A sum of squares for two coupled anharmonic coordinates

(a) A particle in two dimensions has H = −∇² + V with V = 4x⁴ + y⁴/4 − 2xy² (ħ²/2m = 1). E₀ is its lowest energy. Enclose E₀ between a sum of squares and a Gaussian.
(b) As in (a), with V = 4x⁴ + 9y⁴ − 2xy².

Bounds are rounded outwards (lower ones down, upper ones up). Gaps and percentages come from the rounded numbers as printed.

(a) For any real vector field W, H = ΣAᵢ†Aᵢ + U with Aᵢ = ∂ᵢ + Wᵢ and U = V + div W − |W|². So E₀ ≥ min U.

W = (x, 0) has div W = 1 and |W|² = x², so
  U = 4x⁴ + y⁴/4 − 2xy² − x² + 1
    = 4(x² − y²/8 − 1/8)² + (3/16)(y² − 3)² + (xy − y)² − 3/4
and E₀ ≥ −3/4 = −0.75.

W = (3x/2 − 1/2, y/4) has div W = 7/4 and |W|² = 9x²/4 + y²/16 − 3x/2 + 1/4, so
  U = 4x⁴ + y⁴/4 − 2xy² − 9x²/4 − y²/16 + 3x/2 + 3/2
    = 4(x² − y²/16 − 7/16)² + (15/64)(y² − 32x/15 − 5/3)² + (1/2)(xy − y)² + (11/60)(x − 5/11)² + 1/22
and E₀ ≥ 1/22 > 0.04.

W = (−9y²/20 + 2x − 1/20, 9y/40) has div W = 89/40 and |W|² = 81y⁴/400 − 9xy²/5 + 4x² + 153y²/1600 − x/5 + 1/400, so
  U = 4x⁴ + 19y⁴/400 − xy²/5 − 4x² − 153y²/1600 + x/5 + 889/400
    = 4(x² − 17/32)² + (19/400)(y² − 40x/19 − 153/152)² + (3/76)(x − 1/60)² + 80291/76800
and E₀ ≥ 80291/76800 > 1.04.

Upper bound. Let ψ² be Gaussian with variances (α, β) and mean (x₀, 0), so that its kinetic energy is 1/(4α) + 1/(4β). Here ⟨V⟩ = 4x₀⁴ + 24x₀²α + 12α² + 3β²/4 − 2x₀β. With α = 1/5, β = 3/5 and x₀ = 1/5, E₀ ≤ (5/4 + 5/12) + (424/625 + 27/100 − 6/25) = 17813/7500 < 2.38.

So 1.04 ≤ E₀ ≤ 2.38, a gap of 42% of the zero-point energy (3.18). Numerically (uncertified) E₀ ≈ 2.181. On the same scale the lower bounds −0.75, 0.04 and 1.04 miss it by 92%, 67% and 36%, and the upper by 6.3%.

(b) W = (3x/2, 3y/2) has div W = 3 and |W|² = 9x²/4 + 9y²/4, so
  U = 4x⁴ + 9y⁴ − 2xy² − 9x²/4 − 9y²/4 + 3
    = 4(x² − y²/8 − 11/32)² + (143/16)(y² − 16x/143 − 83/572)² + x²y² + (111/286)(x − 83/222)² + 2029/888
and E₀ ≥ 2029/888 > 2.28.

W = (4x/3 − 1/6, 2y) has div W = 10/3 and |W|² = 16x²/9 + 4y² − 4x/9 + 1/36, so
  U = 4x⁴ + 9y⁴ − 2xy² − 16x²/9 − 4y² + 4x/9 + 119/36
    = 4(x² − 17/72)² + 9(y² − x/9 − 2/9)² + 3419/1296
and E₀ ≥ 3419/1296 > 2.63.

Upper bound. Here ⟨V⟩ = 4x₀⁴ + 24x₀²α + 12α² + 27β² − 2x₀β. With α = 1/4, β = 1/6 and x₀ = 1/30, E₀ ≤ (1 + 3/2) + (76613/101250 + 3/4 − 1/90) < 4.00.

So 2.63 ≤ E₀ ≤ 4.00, a gap of 35% of the zero-point energy (3.88). Numerically (uncertified) E₀ ≈ 3.880. On the same scale the lower bounds 2.28 and 2.63 miss it by 41% and 32%, and the upper by 3.1%.